Consistent marginals for the Kitaev ladder in a field

Each cell n ∈ ℤ has two spins ½, with Pauli matrices (Xₙ, Yₙ, Zₙ) and (X′ₙ, Y′ₙ, Z′ₙ), and

H = Σₙ [−X′ₙXₙ₊₁ − YₙY′ₙ₊₁ + 0.25 ZₙZ′ₙ − 2 (Zₙ + Z′ₙ)].

Bound the ground-state energy per cell, e, by requiring a cluster's density matrix to look translation invariant.

Gaps and percentages come from the printed, rounded numbers, unless stated otherwise.

On the consecutive sites 1, 1′, 2, 2′, 3 (written 1…3), sharing each term equally among its copies gives

K = −(1/2) (X′₁X₂ + X′₂X₃) − Y₁Y′₂ + (1/8) (Z₁Z′₁ + Z₂Z′₂) − (2/3) (Z₁ + Z₂ + Z₃) − Z′₁ − Z′₂,

whose translates add up to H. The sectors of K begin at −4.2164 for even parity of the number of steps down from all spins up and −3.551 for odd. So e ≥ −4.217 (bounds are verified and rounded outwards). Averaged over translations, the true state has the same reduced density matrix (marginal) on sites 1, 1′, 2 and on 2, 2′, 3, and minimizing ⟨K⟩ under that condition raises the bound to −4.106. To see what matters, each row below requires one more operator to have the same mean on all its copies in the cluster. Each was picked for its gain and simplicity, from up to 13 tried at that step.

operator | copies' means in the previous optimal density matrix | e ≥ | part of the full gain so far | lost if only this row is dropped (from unrounded values)
Z′ₙZₙ₊₁ | 1.00, 0.83 | −4.153 | 58% | 60%
Zₙ | 0.89, 0.86, 0.96 | −4.134 | 75% | 42%
Y′ₙYₙ₊₁ | −0.23, −0.39 | −4.106 | 100% | 25%

The multipliers of these conditions add terms that cancel between translates. Rounded, they give the certificate

K′ = −0.5 X′₁X₂ − 0.5 X′₂X₃ − Y₁Y′₂ + 0.125 Z₁Z′₁ + 0.125 Z₂Z′₂ − Z₁ − 1.7 Z₂ + 0.7 Z₃ − Z′₁ − Z′₂ + 0.95 Z′₁Z₂ − 0.95 Z′₂Z₃ + 0.4 Y′₁Y₂ − 0.4 Y′₂Y₃.

The sectors of K′ begin at −4.1064 for even parity and −4.092 for odd. So e ≥ −4.107. The last row's −4.106 uses the multipliers before rounding, in a separate certificate.

On sites 1…3′, equal shares give −4.1428, and equal marginals on 1…2′ and on 2…3′ give −4.0238.

operator | copies' means in the previous optimal density matrix | e ≥ | part of the full gain so far | lost if only this row is dropped (from unrounded values)
ZₙZ′ₙ | 0.86, 0.73, 0.86 | −4.0321 | 93% | 0.1%
ZₙX′ₙXₙ₊₁ | 0.259, 0.239 | −4.0321 | 93% | under 0.1%
X′ₙXₙ₊₁ | 0.270, 0.283 | −4.0315 | 94% | under 0.1%
Z′ₙ | 0.959, 0.916, 0.949 | −4.0307 | 94% | 6%
Zₙ | 0.933, 0.920, 0.936 | −4.0238 | 100% | 6%

Rounded, the multipliers of these conditions give

K″ = −0.5 X′₁X₂ − 0.5 X′₂X₃ − 0.5 Y₁Y′₂ − 0.5 Y₂Y′₃ + 0.25 Z₂Z′₂ − 2 Z₂ − 2 Z′₂.

The multiplier of ZₙX′ₙXₙ₊₁ rounds to zero. The sectors of K″ begin at −4.0238 for even parity and −4.0238 for odd. The lowest is a root of 64λ³ − 16λ² − 1156λ − 223. So e ≥ −4.0238.

Matrix-product states of bond dimension χ give e ≤ −3.889 (χ = 2), −4.0190 (χ = 4) and −4.0191 (χ = 8 to 32). The best product state found has −3.7500, so the correlation energy is about 0.2691. The table's three lower bounds impose no condition, equal means for the terms of H, and equal marginals. The gap from the third to −4.0191 is given relative to the correlation energy.

best cluster tried of each length | states | no condition | terms of H | marginals | gap | time
1…2′ | 16 | −4.278 | −4.278 | −4.278 | 96% | 0.3 s
1…3 | 32 | −4.217 | −4.106 | −4.106 | 32% | 0.02 s
1…3′ | 64 | −4.1428 | −4.0238 | −4.0238 | 1.7% | 0.03 s
1…4 | 128 | −4.127 | −4.0238 | −4.0238 | 1.7% | 0.1 s
1…4′ | 256 | −4.102 | −4.0238 | −4.0238 | 1.7% | 0.7 s

Hence −4.0238 ≤ e ≤ −4.0191. On sites 1…4′, operators outside H add nothing to the digits of −4.0238.

uncertified mean | optimum on 5 spins | on 8 | trial state
X′ₙXₙ₊₁ | 0.333 | 0.263 | 0.255
YₙY′ₙ₊₁ | 0.333 | 0.263 | 0.255
ZₙZ′ₙ | 0.829 | 0.861 | 0.867
Zₙ | 0.941 | 0.928 | 0.932
Z′ₙ | 0.882 | 0.928 | 0.932
Z′ₙZₙ₊₁ | 0.941 | 0.931 | 0.933
Y′ₙYₙ₊₁ | −0.333 | −0.263 | −0.255

The optimum has entropy 0.19 bits on sites 1…3 but 0.38 on 1, 1′, 2, a drop that no translation-invariant state can have. On 1…4′ the drop is 0.45 bits.

With coefficient g on O = Zₙ + Z′ₙ, equal marginals within sites 1…4 and freshly optimized trial states with χ ≤ 16 give:

g | e ≥ | e ≤ | product state | gap | ⟨O⟩ at the optimum | in the trial state
−0.5 | −1.672 | −1.595 | −1.200 | 19% | 0.928 | 1.072
−1 | −2.297 | −2.269 | −1.800 | 6.0% | 1.502 | 1.558
−2 | −4.0238 | −4.0191 | −3.7500 | 1.7% | 1.857 | 1.863
−3 | −5.9287 | −5.9273 | −5.7500 | 0.79% | 1.937 | 1.939
−4 | −7.88210 | −7.88153 | −7.75000 | 0.43% | 1.965 | 1.966